Bounds on the spin states of a dimer of edge-sharing t₂g ions with five electrons

The cluster has six orbitals and five electrons, with model parameters in eV:
- ion A: orbitals xz, yz and xy at ε = 0, with xy raised by 0.3; U = 2.5, J = 0.5
- ion B: orbitals xz, yz and xy at ε = −2, with xy raised by 0.3; U = 2.5, J = 0.5
Each atom has Σ εᵢnᵢ + U Σ nᵢ↑nᵢ↓, plus Kanamori's (U − 5J/2)nᵢnⱼ − 2J Sᵢ·Sⱼ + J(c†ᵢ↑c†ᵢ↓cⱼ↓cⱼ↑ + h.c.) for each pair of its orbitals. The hopping −t Σσ (c†ᵢσ cⱼσ + h.c.) has t = 0.4 for A(xy)–B(xy); t = −0.2 for A(xz)–B(yz) and A(yz)–B(xz).

E(S) is this finite model's lowest energy with total spin S, measured from −1.7 eV, the rounded minimum without hopping. Which spin is lowest, and how much of the Hilbert space does a proof need?

Bounds are rounded outwards (lower ones down, upper ones up, after a tiny safety margin that can shift even round values). Unless stated otherwise, differences and percentages come from the printed numbers.

Write n(s) for an atom with n electrons and spin s. The atomic multiplets used below are
- A: 1(1/2) at 0; 2(1) at 1 and 1.3; 2(0) at 2 and 2.3; 3(3/2) at 3.3; 3(1/2) at 4.717, 4.8 and 5.883
- B: 2(1) at −3 and −2.7; 3(3/2) at −2.7; 3(1/2) at −1.283, −1.2 and −0.117; 4(1) at 0.8; 4(0) at 1.8

Sort the states of spin S into classes by the multiplet on each atom. If a state's parts have lengths xₖ, then ⟨H⟩ ≥ Σ fₖxₖ² − 2Σ τₖₗxₖxₗ, where fₖ is class k's atomic energy and τₖₗ, for l < k, is the norm of the hopping between two classes. So this comparison matrix's lowest eigenvalue bounds E(S) from below. H also conserves the parity of the electron count in each of {A(xz), B(yz)}, {A(yz), B(xz)} and {A(xy), B(xy)}, so each parity sector can have its own matrix, and E(S) is at least the least of their bounds. Numerically a lowest state lies in (even, even, odd) for S = 1/2, 3/2 and 5/2. There the matrix has 36 classes for S = 1/2, 12 classes for S = 3/2 and two classes for S = 5/2, of which the table lists the main ones.

class | A B | f | τ to earlier rows, S = 1/2 | τ to earlier rows, S = 3/2 | τ to earlier rows, S = 5/2 | x² at the bound, S = 1/2 | true weight
1 | 2(1) 3(3/2) | 0 | – | – | – | 0.946 | 0.958
2 | 2(0) 3(3/2) | 1 | no such state | – | no such state | – | –
3 | 2(1) 3(1/2) | 1.5 | – | – | no such state | 0.002 | 0.0003
4 | 2(1) 3(1/2) | 1.717 | – | – | no such state | 0.002 | 0.0008
5 | 3(3/2) 2(1) | 2 | 0.133 to 1, 0.377 to 3, 0.284 to 4 | 0.267 to 1, 0.298 to 3, 0.225 to 4 | 0.400 to 1 | 0.006 | 0.005
6 | 1(1/2) 4(1) | 2.5 | 0.327 to 1, 0.100 to 3, 0.174 to 4 | 0.258 to 1, 0.200 to 2, 0.200 to 3, 0.348 to 4 | no such state | 0.019 | 0.017
7 | 2(0) 3(1/2) | 2.5 | 0.245 to 6 | no such state | no such state | 0.002 | 0.0004
8 | 2(0) 3(1/2) | 2.717 | 0.301 to 6 | no such state | no such state | 0.001 | 0.0005
9 | 2(1) 3(1/2) | 2.883 | 0.161 to 5, 0.0985 to 6 | 0.127 to 5, 0.197 to 6 | no such state | 0.0003 | 0.0001
10 | 1(1/2) 4(0) | 3.5 | 0.300 to 3, 0.301 to 4, 0.173 to 7, 0.174 to 8, 0.171 to 9 | no such state | no such state | 0.0002 | 0.00002
11 | 3(1/2) 2(1) | 3.5 | 0.377 to 1, 0.133 to 3, 0.0870 to 4, 0.400 to 7, 0.261 to 8, 0.0493 to 9 | 0.298 to 1, 0.400 to 2, 0.267 to 3, 0.174 to 4, 0.0985 to 9 | no such state | 0.013 | 0.011
12 | 3(1/2) 2(1) | 3.717 | 0.284 to 1, 0.0870 to 3, 0.0486 to 4, 0.213 to 7, 0.0841 to 8, 0.0857 to 9 | 0.225 to 1, 0.174 to 2, 0.174 to 3, 0.0971 to 4, 0.171 to 9 | no such state | 0.006 | 0.006
13 | 2(0) 3(1/2) | 3.883 | 0.171 to 6, 0.0985 to 10, 0.148 to 11, 0.149 to 12 | no such state | no such state | 0.0003 | 0.0001
14 | 3(1/2) 2(1) | 4.883 | 0.161 to 1, 0.0493 to 3, 0.0857 to 4, 0.121 to 7, 0.149 to 8, 0.151 to 9, 0.262 to 13 | 0.127 to 1, 0.0985 to 2, 0.0985 to 3, 0.171 to 4, 0.303 to 9 | no such state | 0.001 | 0.001
the rest | … | … | … | … | … | 0.001 | 0.0002

With their entries unrounded, the whole matrices' lowest eigenvalues are at least −0.1303, −0.1184 and −0.0771. Next, keep all states below a cut in f. Alone they give an upper bound. Keeping their coupling to the rest, whose own block is replaced by floors from its comparison matrix, gives a lower bound. For S = 1/2 the cuts keep 3, 63, 169 and 202 of 210 states. The last row is a verified diagonalization, and the others took 0.7 s in all.

method | E(1/2) | E(3/2) | E(5/2)
classes by charge alone | ≥ −0.519 | ≥ −0.327 | ≥ −0.078
classes by multiplet | ≥ −0.131 | ≥ −0.121 | ≥ −0.078
classes by multiplet and parity | ≥ −0.131 | ≥ −0.119 | ≥ −0.078
cut at 1 eV | [−0.131, 0.001] | [−0.119, 0.001] | [−0.078, 0.001]
cut at 3 eV | [−0.131, −0.053] | [−0.106, −0.065] | [−0.078, −0.077]
cut at 6 eV | [−0.122, −0.119] | [−0.106, −0.104] | [−0.078, −0.077]
cut at 10 eV | [−0.121, −0.120] | [−0.106, −0.105] | [−0.078, −0.077]
all states | [−0.1208, −0.1207] | [−0.1054, −0.1053] | [−0.0771, −0.0770]

For S = 1/2 the multiplet bound in the sector shown misses the last row's upper end by 0.0096 eV, or 8.0% of |E(1/2)|, which measures the gain from hopping. Making the true state's couplings between classes all negative accounts for 40% of the unrounded slack; that part is interference around loops of classes. The ground state is a doublet, and the quartet is 15.3 to 15.5 meV higher. Given its upper bound, the rows down to classes by multiplet and parity already exclude the other spins shown. Successive intervals from S = 1/2 are in the ratio 1 : 1.84, where a Heisenberg coupling gives 1 : 5/3 and pure double exchange gives equal ones.

With every hopping scaled, the bound by multiplet and parity and a numerical eigenvector give these brackets.

factor | E(1/2) | E(3/2) | E(5/2) | width/|E(1/2)|
0.25 | [−0.00749, −0.00745] | [−0.00659, −0.00653] | [−0.00499, −0.00498] | 0.54%
0.5 | [−0.03042, −0.02990] | [−0.02699, −0.02619] | [−0.01981, −0.01980] | 1.7%
1.5 | [−0.335, −0.276] | [−0.303, −0.238] | [−0.16620, −0.16619] | 21%
2 | [−0.713, −0.500] | [−0.603, −0.422] | [−0.28063, −0.28062] | 43%